The monomer–dimer gas on a two-dimensional net with coordination 2 and 6

The infinite net has sites A, B and C in each cell (r₁,r₂). The bonds are A–A(1,0), A–B, A–C, A–C(−1,0), A–C(0,−1), B–C, C–C(1,0) and their translates, where a bare letter means cell 0. Dimers cover bonds, no two sharing a site, with activity z = 1/2. Bound the pressure p = lim (ln Z)/N per site.

Bounds are rounded outwards (lower ones down, upper ones up). Gaps and percentages come from the printed numbers.

By Heilmann–Lieb the matching polynomial's roots are real, with squares x ≤ 4(6 − 1) = 20. So p is the mean of g(x) = ½ ln(1 + (1/2)x), whose derivatives alternate in sign. By Godsil, ⟨xᵏ⟩ counts closed walks of length 2k on the tree of self-avoiding paths.

From A or C, the paths of 1, 2, … steps number 6, 26, 102, 386, 1446, and the closed walks of 2, 4, … steps 6, 6² + 5×5 + 1 = 62, 6³ + 2×6×26 + 5×5² + 1² + 102 = 756, then 9982 and 138084.
From B, the paths of 1, 2, … steps number 2, 10, 48, 192, 732, and the closed walks of 2, 4, … steps 2, 2² + 2×5 = 14, 2³ + 2×2×10 + 2×5² + 48 = 146, then 1782 and 23526.
With three rings of 3 bonds per cell, the mean first departs from that on the tree of all non-reversing paths at k = 3: 1676/3 − 6×3/3 = 1658/3.

For k = 0, 1, …, the moments mₖ = ⟨xᵏ⟩ begin 1, 14/3, 46, 1658/3, 21746/3, 99898, 1421430, 20682718. The means of (20 − x)xᵏ begin 46/3, 142/3, 1102/3, 11414/3, 135226/3, 576530.

A Gauss, Radau or Lobatto rule replaces the spectrum by a few weighted nodes with the same moments up to order K, fixing none, one or both ends of x's range as nodes. The others are the roots of a polynomial that is orthogonal under the weight which vanishes at those ends. The rule integrates a Hermite interpolant of g, whose remainder has one sign, so rules with a node at 0 give lower bounds and the others upper bounds.
K = 1: Lobatto gives (23/30) g(0) + (7/30) g(20), so p ≥ 0.279.
   Gauss gives g(14/3), so p ≤ 0.602.
K = 2: Radau gives (109/207) g(0) + (98/207) g(69/7), so p ≥ 0.421.
   Radau gives 0.9066 g(71/23) + (109/1167) g(20) ≈ 0.4232 + 0.1120, so p ≤ 0.536.
K = 3: Lobatto gives 0.4617 g(0) + 0.4983 g(551/71) + 0.03997 g(20) ≈ 0 + 0.3950 + 0.0479, so p ≥ 0.442.
   Gauss, from the roots of 109x² − 1521x + 2084, gives 0.7125 g(1.540) + 0.2875 g(12.41) ≈ 0.2034 + 0.2839, so p ≤ 0.488.
K = 4: Radau, from the roots of 521x² − 9455x + 31498, gives 0.3600 g(0) + 0.4419 g(4.396) + 0.1981 g(13.75) ≈ 0 + 0.257 + 0.204, so p ≥ 0.461.
   Radau, from the roots of 1908x² − 23035x + 25399, gives 0.6589 g(1.227) + 0.3238 g(10.85) + 0.01729 g(20) ≈ 0.158 + 0.301 + 0.021, so p ≤ 0.480.
K = 5: Lobatto, from the roots of 50798x² − 827983x + 2342457, gives 0.3284 g(0) + 0.43142 g(3.6436) + 0.23264 g(12.656) + 0.0075271 g(20) ≈ 0 + 0.22377 + 0.23167 + 0.00902, so p ≥ 0.4644.
   Gauss, from the roots of 34022x³ − 761563x² + 4068193x − 2755828, gives 0.5546 g(0.7902) + 0.3000485 g(7.046709) + 0.14532 g(14.548) ≈ 0.09233 + 0.22642 + 0.15354, so p ≤ 0.4723.
K = 6: Radau, from the roots of 688957x³ − 18260957x² + 133904753x − 227446295, gives 0.2717 g(0) + 0.391463 g(2.43002) + 0.22481 g(9.0295) + 0.1120241 g(15.04565) ≈ 0 + 0.1556568 + 0.1919233 + 0.1200197, so p ≥ 0.4675.
   Radau, from the roots of 11539708x³ − 237515498x² + 1128818747x − 657921965, gives 0.5211 g(0.6758) + 0.3010 g(6.119) + 0.1747 g(13.79) + 0.003214 g(20) ≈ 0.0758 + 0.2109 + 0.1805 + 0.0039, so p ≤ 0.4711.

Gaps are relative to the last row's midpoint, p ≈ 0.469, and some odd K are skipped.
K | p ≥ | p ≤ | gap/p
6 | 0.4675 | 0.4711 | 0.77%
7 | 0.4681 | 0.4697 | 0.34%
8 | 0.46876 | 0.46945 | 0.15%
10 | 0.46899 | 0.46914 | 0.032%
12 | 0.469044 | 0.469076 | 0.0068%
These rules and 12 exact moments took 1 s. The Mayer series begins 7/6 − 23/8 + 829/72 − 10873/192 ≈ −46.82, with growing terms. At K = 8, knowing only x ≤ 40 gives p ≤ 0.46958, and having no ceiling p ≤ 0.46969, which multiply the gap by 1.2 and 1.3.

The covered share of the sites is ρ = ⟨zx/(1 + zx)⟩. Its derivatives in x alternate too, and the rules without the top node are Padé approximants. These are the first few.
ρ ≤ 14z/(3 + 14z) = 0.7000
ρ ≥ 98z/(21 + 207z) ≥ 0.3935
ρ ≤ (1526z + 6252z²)/(327 + 4563z + 6252z²) ≤ 0.5576
ρ ≥ (7294z + 60472z²)/(1563 + 28365z + 94494z²) ≥ 0.4766
ρ ≤ (476308z + 5966846z² + 8267484z³)/(102066 + 2284689z + 12204579z² + 8267484z³) ≤ 0.5186
K = 12 gives 0.50472 ≤ ρ ≤ 0.50500. The Bethe approximation, which ignores rings, gives p ≈ 0.4705, and that lies 0.30% of p above the upper bound.